The total spin of the ground state of a Heisenberg magnet on a tetrahedron

Site i has spin sᵢ and spin vector Sᵢ (ħ = 1). How large can the total spin of a ground state be, and how much does a larger spin cost?
  (a) H = S₁·S₂ + S₁·S₃ + S₁·S₄ + S₂·S₃ + S₂·S₄ + S₃·S₄, with all spins 1
  (b) H = S₁·S₂ + S₁·S₃ + S₁·S₄ + S₂·S₃ + S₂·S₄ + S₃·S₄, with all spins 3/2
  (c) H = S₁·S₂ + S₁·S₃ + S₁·S₄ + S₂·S₃ + S₂·S₄ + S₃·S₄, with all spins 5/2

(a) First take the state with
  the singlets S₁·S₂ = S₃·S₄ = −2
A bond between separate factors of the state gives ⟨Sᵢᶻ⟩⟨Sⱼᶻ⟩. This gives ⟨H⟩ = −2 − 2 = −4.

Over all pairs of a group with total spin S, Σ Sᵢ·Sⱼ = [S(S+1) − Σ sᵢ(sᵢ+1)]/2. When a block's field μ equals one of its allowed values of S, S(S+1)/2 − μS is least there. A multiplet of spin 1 or more has a member with Σᵢ Sᵢᶻ ≥ 1. On it, write H as the sum of the left sides in
  S₁·S₂ + S₁·S₃ + S₁·S₄ + S₂·S₃ + S₂·S₄ + S₃·S₄ − (S₁ + S₂ + S₃ + S₄)ᶻ ≥ (2 − 4·2)/2 − 1 = −4
  Σᵢ Sᵢᶻ ≥ 1
The shared terms add up: −1 + 1 = 0 for S₁ᶻ, S₂ᶻ, S₃ᶻ, S₄ᶻ. So its energy is at least −3.

Every ground state therefore has spin 0, and reaching spin 1 costs at least −3 + 4 = 1. Numerically (uncertified) the two energies are −4.000 and −3.000, so that is all of the true cost.

(b) First take the state with
  the singlets S₁·S₂ = S₃·S₄ = −15/4
This gives ⟨H⟩ = −15/4 − 15/4 = −15/2 = −7.5.

A multiplet of spin 1 or more has a member with Σᵢ Sᵢᶻ ≥ 1. On it, write H as the sum of the left sides in
  S₁·S₂ + S₁·S₃ + S₁·S₄ + S₂·S₃ + S₂·S₄ + S₃·S₄ − (S₁ + S₂ + S₃ + S₄)ᶻ ≥ (2 − 4·(15/4))/2 − 1 = −15/2
  Σᵢ Sᵢᶻ ≥ 1
Here −1 + 1 = 0 for S₁ᶻ, S₂ᶻ, S₃ᶻ, S₄ᶻ. So its energy is at least −13/2 = −6.5.

Every ground state therefore has spin 0, and reaching spin 1 costs at least −13/2 + 15/2 = 1. Numerically the two energies are −7.500 and −6.500, so that is all of the true cost.

(c) First take the state with
  the singlets S₁·S₂ = S₃·S₄ = −35/4
This gives ⟨H⟩ = −35/4 − 35/4 = −35/2 = −17.5.

A multiplet of spin 1 or more has a member with Σᵢ Sᵢᶻ ≥ 1. On it, write H as the sum of the left sides in
  S₁·S₂ + S₁·S₃ + S₁·S₄ + S₂·S₃ + S₂·S₄ + S₃·S₄ − (S₁ + S₂ + S₃ + S₄)ᶻ ≥ (2 − 4·(35/4))/2 − 1 = −35/2
  Σᵢ Sᵢᶻ ≥ 1
Here −1 + 1 = 0 for S₁ᶻ, S₂ᶻ, S₃ᶻ, S₄ᶻ. So its energy is at least −33/2 = −16.5.

Every ground state therefore has spin 0, and reaching spin 1 costs at least −33/2 + 35/2 = 1. Numerically the two energies are −17.500 and −16.500, so that is all of the true cost.